Spin conditions in density-matrix bounds: phosphinoacetylene (H₂PCCH) with C1–C2 at 1.8 Å, (6e, 6o)

The model geometry is Cs, with these bond lengths in Å: C1–C2 1.22; C2–P 1.77; C1–H1 1.07; P–H2, P–H3 1.41. Angles: C2–C1–H1 180°, C1–C2–P 180°, H2–P–C2 99°, H2–P–H3 95°. From there C1–C2 is set to 1.8 Å, the pieces moving rigidly. H is the Coulomb Hamiltonian of 6 electrons in the 6 natural orbitals of a CASSCF/cc-pVDZ solution, averaged equally over ³A′ and ¹A′, with 12 inner orbitals (10 a′, 2 a″) kept full. This finite model is defined by its integrals in double precision, and its lower bounds say nothing about the continuum.

Orbitals (Cs labels; main atomic weights):
1 (a′): σ(C1–C2); C2 2p 29%, C1 2p 28%, C1 2s 23%
2 (a′): π(C1–C2); C1 2p 50%, C2 2p 47%
3 (a″): π(C1–C2); C2 2p 50%, C1 2p 48%
4 (a″): π*(C1–C2); C1 2p 52%, C2 2p 45%
5 (a′): π*(C1–C2); C1 2p 49%, C2 2p 47%
6 (a′): σ*(C1–C2); C1 2s 27%, C2 2s 24%, C2 2p 23%

The determinant Φ with occupations |221100⟩ and unpaired spins up lies at −417.8400 hartree. E is H's lowest triplet eigenvalue, in millihartree (mEh) from there, and −E will be called the correlation energy. How much does each way of imposing the spin tighten the lower bound, and can the bounds order the triplet and the singlet of this H?

Energy bounds are rounded outwards (lower ones down, upper ones up), unless marked ≈. The gaps and percentages that follow come from the printed numbers.

⟨H⟩ is linear in the one- and two-electron density matrices (the moments), so its minimum under conditions that every state obeys is a lower bound, here certified in interval arithmetic. The minimizing moments are called the optimum. With annihilators a, occupations n = a†a and their total N, ⟨B†B⟩ ≥ 0 for any linear combination B of monomials aa (D), a†a† (Q) or a†a (G). For aaa (T1) or a†aa (T2), the three-electron terms cancel in ⟨B†B + BB†⟩ ≥ 0. T2′ is ⟨B†B + CC†⟩ ≥ 0, where C is of type a†aa and B adds single annihilators to it.

Full CI (93 ³A′ functions) gives a state Ψ with the leading weights |221100⟩ 0.405, |212010⟩ 0.365, |201120⟩ 0.068, |210210⟩ 0.066, |111111⟩ 0.032, |122001⟩ 0.026 and occupations 1.885, 1.365, 1.327, 0.672, 0.633, 0.118. With such a weight, Φ may lie well above the Hartree–Fock determinant, which would make relative gaps look smaller. Ψ proves E ≤ −151.325 and is numerically exact, so a lower bound's gap to that is its own slack. The lowest singlet (¹A′, led by |222000⟩ 0.679, |220200⟩ 0.079) is at most −198.771, the lowest quintet (⁵A′, led by |211110⟩ 0.903, |121101⟩ 0.028) is at most −86.4 and the lowest septet (⁷A′, led by |111111⟩ 1.00) is at most 158.8.

With only ⟨X(N − 6)⟩ = 0, for X = 1 or a†a, every spin is admitted, so the singlet caps the bound at −198.771. ⟨X(S_z − 1)⟩ = 0 admits every S ≥ 1. ⟨S²⟩ = 2 on spin-averaged moments admits mixtures, such as 2/3 singlet and 1/3 quintet (2/3×0 + 1/3×6 = 2). Those trial states give 2/3×(−198.771) + 1/3×(−86.4) ≈ −161.3, which is below E and caps that bound. One can also fix ⟨S²⟩ together with any S_z of the triplet. In the top component, S_z = 1, which is Ψ's and has 4 ↑ and 2 ↓ electrons, ⟨S₋S₊⟩ = 2 − 1×2 = 0, so ⟨XS₊⟩ = 0 as well.

Lower bounds on E, with gaps over the correlation energy:
imposed | moments | DQG | DQG+T1 | DQG+T1+T2′ | seconds | ⟨S²⟩ at DQG
no spin | 204 | −213.2 (41%) | −206.7 (37%) | −202.1 (34%) | 0.09/0.2/0.7 | 0.05
S², averaged | 204 | −194.3 (28%) | −175.8 (16%) | −168.82 (12%) | 0.08/0.2/0.6 | 2.00
S_z = 1 alone | 500 | −160.43 (6.0%) | −155.11 (2.5%) | −152.321 (0.66%) | 0.3/0.6/3.0 | 2.03
S², S_z = 0 | 500 | −194.3 (28%) | −175.5 (16%) | −168.77 (12%) | 0.3/0.5/2.6 | 2.00
S², S_z = 1, S₊ | 500 | −159.97 (5.7%) | −154.86 (2.3%) | −152.236 (0.60%) | 0.3/0.6/3.0 | 2.00

The top component closes 80% of the averaged DQG gap.

With S_z = 1 alone, the DQG optimum breaks ⟨XS₊⟩ = 0 for X = a†₃↓a₃↑.
term of XS₊ | Ψ | that optimum
a†₁↑a†₃↓a₃↑a₁↓ | −0.008 | −0.012
a†₂↑a†₃↓a₃↑a₂↓ | 0.002 | 0.010
n₃↓ − n₃↑n₃↓ | 0.007 | 0.014
a†₃↓a†₄↑a₄↓a₃↑ | −0.001 | 0.000
a†₃↓a†₅↑a₅↓a₃↑ | −0.001 | −0.001
a†₃↓a†₆↑a₆↓a₃↑ | 0.002 | 0.005
sum | 0.001 (0 before rounding) | 0.016

Even in the top component, the DQG optimum violates T1, for example on orbitals 1 [σ(C1–C2)], 2 [π(C1–C2)], 5 [π*(C1–C2)] and 6 [σ*(C1–C2)]. Take B₁ = a₆↑a₅↑a₂↓ and B₂ = a₆↓a₆↑a₁↑ (braces are anticommutators).
rounded mean of | Ψ | DQG
{B₁†, B₁} = n₂↓n₅↑n₆↑ + (1−n₂↓)(1−n₅↑)(1−n₆↑) = 1 − n₂↓ − n₅↑ − n₆↑ + n₂↓n₅↑ + n₂↓n₆↑ + n₅↑n₆↑ | 0.001 | −0.001
{B₂†, B₂} = n₁↑n₆↑n₆↓ + (1−n₁↑)(1−n₆↑)(1−n₆↓) | 0.002 | −0.001
{B₁†, B₂} = −[n₆↑ + (1−n₆↑)]a†₂↓a†₅↑a₆↓a₁↑ = −a†₂↓a†₅↑a₆↓a₁↑ | 0.000 | −0.005
The last column's −0.001 for B₁ is already impossible, and the cross term makes it worse. For B = B₁ + B₂, ⟨B†B + BB†⟩ = −0.001 − 0.001 − 2×0.005 = −0.012, against 0.003 in Ψ. Alone, this 2×2 block gives E ≥ −159.88, closing 1.0% of the gap.

There too, the DQG optimum violates T2, for example on orbitals 1 [σ(C1–C2)], 3 [π(C1–C2)], 4 [π*(C1–C2)] and 6 [σ*(C1–C2)]. Take B₁ = a†₆↓a₄↑a₁↓ and B₂ = a†₆↓a₆↑a₃↓.
rounded mean of | Ψ | DQG
{B₁†, B₁} = n₁↓n₄↑(1−n₆↓) + (1−n₁↓)(1−n₄↑)n₆↓ = n₆↓ + n₁↓n₄↑ − n₁↓n₆↓ − n₄↑n₆↓ | 0.551 | 0.545
{B₂†, B₂} = n₃↓n₆↑(1−n₆↓) + (1−n₃↓)(1−n₆↑)n₆↓ | 0.049 | 0.027
{B₁†, B₂} = [(1−n₆↓) + n₆↓]a†₁↓a†₄↑a₆↑a₃↓ = a†₁↓a†₄↑a₆↑a₃↓ | 0.147 | 0.129
In the last column the cross term's size exceeds the Cauchy–Schwarz limit √(0.545×0.027) = 0.121. For B = B₁ − 4B₂, ⟨B†B + BB†⟩ = 0.545 + 16×0.027 − 8×0.129 = −0.055, against 0.159 in Ψ. Alone, this 2×2 block gains next to nothing.

With averaged moments, the DQG optimum violates T1, for example on orbitals 2 [π(C1–C2)] and 4, 5 [π*(C1–C2)]. Take B₁ = a₅↑a₄↓a₂↑ and B₂ = a₅↑a₄↑a₂↓.
rounded mean of | averaged Ψ | DQG
{B₁†, B₁} = n₂↑n₄↓n₅↑ + (1−n₂↑)(1−n₄↓)(1−n₅↑) = 1 − n₂↑ − n₄↓ − n₅↑ + n₂↑n₄↓ + n₂↑n₅↑ + n₄↓n₅↑ | 0.157 | 0.051
{B₂†, B₂} = n₂↓n₄↑n₅↑ + (1−n₂↓)(1−n₄↑)(1−n₅↑) | 0.082 | 0.038
{B₁†, B₂} = [n₅↑ + (1−n₅↑)]a†₂↑a†₄↓a₄↑a₂↓ = a†₂↑a†₄↓a₄↑a₂↓ | −0.001 | 0.077
In the last column the cross term's size exceeds the Cauchy–Schwarz limit √(0.051×0.038) = 0.044. For B = B₁ − B₂, ⟨B†B + BB†⟩ = 0.051 + 0.038 − 2×0.077 = −0.065, against 0.241 in the averaged Ψ.

The singlet is bounded with averaged moments and ⟨S²⟩ = 0. With the top component's bounds and the two trial energies, that encloses its height above the triplet.
conditions | singlet ≥ | at least | at most
DQG | −211.74 | −211.74 − (−151.325) = −60.415 | −198.771 − (−159.97) = −38.801
DQG+T1 | −205.72 | −205.72 − (−151.325) = −54.395 | −198.771 − (−154.86) = −43.911
DQG+T1+T2′ | −202.04 | −202.04 − (−151.325) = −50.715 | −198.771 − (−152.236) = −46.535
DQG proves that the singlet is the lower of the two in these orbitals, and the last rung pins the splitting to a width of 4.180, or 8.8% of the trial energies' difference.